A ring of 18 squares around 1/10 of a flux quantum

A B C · ·
D ○ E F G
H ○ ○ ○ I
J K L M N
O P Q R ·

A flux f = 1/10 threads the hole ○, and the lettered unit squares are field-free, with Neumann walls. Bound the lowest eigenvalue λ₁ of the continuum magnetic Laplacian.

Bounds, including those on the difference between two levels, are rounded outwards (lower ones down, upper ones up). Gaps and that difference come from the printed bounds.

For an upper bound, let ψ have constant modulus, and let its phase change only across the strips from the hole to the outside: B, D, F, H and I of length 1; CE, KP, LQ and MR of length 2; EFG of length 3. They cross at right angles in E and F, and add like resistors, to Σ1/length = 22/3, so λ₁ ≤ (π/5)²/(18×22/3) ≤ 0.00300.

From below, split ψ into its means on the squares and a remainder, which costs at least π². That gives 1/λ₁ ≤ 1/a + 1/π², where a is the lowest level of the squares' graph Laplacian, with the phase π/5 on JK and OP. Less 0.0017, that matrix has these Gaussian pivots:

square | neighbours | diagonal | pivot
A | B D | 1.9983 | 1.998
B | A C | 1.9983 | 1.498
C | B E | 1.9983 | 1.331
D | A H | 1.9983 | 1.247
E | C F | 1.9983 | 1.196
F | E G | 1.9983 | 1.162
G | F I | 1.9983 | 1.138
H | D J | 1.9983 | 1.120
I | G N | 1.9983 | 1.105
J | H K O | 2.9983 | 2.093
K | J L P | 2.9983 | 2.521
L | K M Q | 2.9983 | 2.602
M | L N R | 2.9983 | 2.614
N | I M | 1.9983 | 0.700
O | J P | 1.9983 | 1.404
P | K O Q | 2.9983 | 1.443
Q | L P R | 2.9983 | 1.380
R | M Q | 1.9983 | 3.2×10⁻⁵

All 18 are positive, so a > 0.0017 and λ₁ ≥ 0.00169. On Crouzeix–Raviart triangles of diameter h:

h | edges | Liu's bound | linear Ritz | gap/Ritz | time
1 | 123 | 0.00192 | 0.00241 | 20% | 20 ms
1/2 | 462 | 0.00203 | 0.00223 | 9.0% | 30 ms
1/4 | 1788 | 0.002085 | 0.002163 | 3.6% | 60 ms
1/8 | 7032 | 0.002107 | 0.002138 | 1.4% | 0.2 s

Given Liu's bound on a higher level, Lehmann–Goerisch with quartic elements encloses two.

f | graph bound | given | λ₁ | λ₂ | strips' bound
1/12 | 0.00117 | λ₃ ≥ 0.287 | 0.001474 to 0.001475 | 0.1676 to 0.1677 | π²/4752 ≤ 0.00208
1/10 | 0.00169 | λ₃ ≥ 0.292 | 0.002121 to 0.002122 | 0.1638 to 0.1640 | π²/3300 ≤ 0.00300
1/6 | 0.00469 | λ₃ ≥ 0.316 | 0.005872 to 0.005873 | 0.1461 to 0.1462 | π²/1188 ≤ 0.00831
1/4 | 0.0103 | λ₃ ≥ 0.353 | 0.01309 to 0.01310 | 0.1222 to 0.1223 | π²/528 ≤ 0.0187
1/3 | 0.0181 | λ₃ ≥ 0.392 | 0.02286 to 0.02287 | 0.09955 to 0.09957 | π²/297 ≤ 0.0333
5/12 | 0.0268 | λ₃ ≥ 0.431 | 0.03414 to 0.03415 | 0.08024 to 0.08026 | 25π²/4752 ≤ 0.0520
1/2 | 0.0319 | λ₃ ≥ 0.452 | 0.04121 to 0.04122 | 0.07046 to 0.07047 | π²/132 ≤ 0.0748

At f = 1/2 they avoid crossing by 0.0292 to 0.0293, and the lower quartic state has these probabilities, in percent and uncertified:

 1.5  0.5 <0.1    ·    ·
 3.2    ○  0.2  1.2  2.8
 5.8    ○    ○    ○  4.7
 8.3  9.1  9.4  8.5  6.9
 9.4  9.6  9.6  9.3    ·